An electron in a disc with a magnetic field and a flux line: local-energy bounds

In effective atomic units, H = ½(−i∇ + A)² acts in the 2D continuum region r < 4, with ψ = 0 at r = 4. The vector potential A_φ = 0.125r + 0.25/r describes a uniform field B = 0.25 and a line of 0.25 flux quanta at the centre. States go as e^(imφ). The wave function is regular at r = 0. Bound E, the lowest level with m = −3, from both sides. Levels are counted within that sector.

Bounds, including intermediate ones, are rounded outwards (lower ones down, upper ones up). Gaps and shortfalls come from the printed numbers.

Here ½(m/r + A_φ)² = 3.78125/r² − 0.34375 + 0.0078125r², so the kinetic energy has angular momentum 11/4. Since −0.34375 + 0.0078125r² ≥ −0.345, and the lowest level without it is at least 1.152, E ≥ 0.8070.

Put r = 4x and write the radial function as r^(11/4) f(x). On 0 < x < 1,
  Hf = [−2x f″ − 13f′ − (22x − 8x³)f]/(64x).
The boundary condition is f(1) = 0. If f > 0 inside, E lies between the extremes of the local energy e = Hf/f (Barta). For e to stay finite, f needs f′(0) = 0 and f″(1) = −(13/2)f′(1).

Degree 3 allows:
  f = (1 − x)(7 + 7x − 10x²) = 7 − 17x² + 10x³,
  f′ = −34x + 30x²,
  f″ = −34 + 60x,
  64x·Hf = 356x − 510x² + 430x³ − 220x⁴ − 136x⁵ + 80x⁶,
  e = (178 − 77x + 138x² + 28x³ − 40x⁴)/(224 + 224x − 320x²).
Expand both polynomials in x^j(1 − x)^(4 − j):
j | numerator | denominator | ratio
0 | 178 | 224 | 0.79
1 | 635 | 1120 | 0.57
2 | 975 | 1696 | 0.57
3 | 785 | 928 | 0.85
4 | 227 | 128 | 1.77
The denominators are positive, so f has no other zero and e is a weighted mean of the ratios. Rows 1 and 4, rounded outwards, prove 0.56 ≤ E ≤ 1.78.

Degree 8 does better:
  f = (1 − x)(33 + 33x − 52x² − 52x³ + 32x⁴ + 62x⁵ − 58x⁶ + 14x⁷) = 33 − 85x² + 84x⁴ + 30x⁵ − 120x⁶ + 72x⁷ − 14x⁸,
  f′ = −170x + 336x³ + 150x⁴ − 720x⁵ + 504x⁶ − 112x⁷,
  f″ = −170 + 1008x² + 600x³ − 3600x⁴ + 3024x⁵ − 784x⁶,
  64x·Hf = 1824x − 4250x³ − 3150x⁴ + 14032x⁵ − 13260x⁶ + 6336x⁷ − 1344x⁸ − 652x⁹ + 576x¹⁰ − 112x¹¹,
  e = (912 + 912x − 1213x² − 2788x³ + 4228x⁴ − 2402x⁵ + 766x⁶ + 94x⁷ − 232x⁸ + 56x⁹)/(1056 + 1056x − 1664x² − 1664x³ + 1024x⁴ + 1984x⁵ − 1856x⁶ + 448x⁷).
Expand both polynomials in x^j(1 − x)^(9 − j):
j | numerator | denominator | ratio
0 | 912 | 1056 | 0.86364
1 | 9120 | 10560 | 0.86364
2 | 38915 | 44800 | 0.86864
3 | 90865 | 104960 | 0.86571
4 | 128011 | 148288 | 0.86326
5 | 113215 | 130880 | 0.86503
6 | 62903 | 72640 | 0.86596
7 | 21335 | 24704 | 0.86363
8 | 4071 | 4704 | 0.86543
9 | 333 | 384 | 0.86719
Rows 4 and 2, rounded outwards, prove 0.86325 ≤ E ≤ 0.86864. Subdivision sharpens that to 0.86363 ≤ E ≤ 0.86719, with e least at x = 0.

The next level in the sector is Δ ≈ 1.62 higher. Polynomials fitted to flatten e about a numerical solution's energy, checked exactly, give:
degree | lower | upper | gap/Δ | seconds
5 | 0.80 | 0.92 | 0.074 | 0.01
7 | 0.8611 | 0.8683 | 0.0044 | 0.01
9 | 0.86490 | 0.86513 | 1.4e-4 | 0.02
11 | 0.8650180 | 0.8650228 | 3.0e-6 | 0.02
14 | 0.8650204089 | 0.8650204124 | 2.2e-9 | 0.03

At E ≈ 0.8650 the eigenfunction's series begins 1 − 2.58x² + 2.73x⁴, and f/33 begins 1 − 2.58x² + 2.55x⁴ + 0.909x⁵. The printed f of degree 8 has ⟨r⟩ ≈ 2.619, against 2.619 for the eigenfunction (both uncertified). Its bounds are 0.0022 Δ apart, while its mean energy is only 5.6e-9 Δ above E (from unrounded values). The comparison bound falls short of the best upper bound by 0.036 Δ (potential's minimum).

Local-energy bounds on the same level with ∂ψ/∂r = −σψ at r = 4:
σ | lower | upper
0 | 0.2235 | 0.2236
0.2 | 0.3098 | 0.3099
2 | 0.6454 | 0.6455
∞ (ψ = 0) | 0.8650 | 0.8651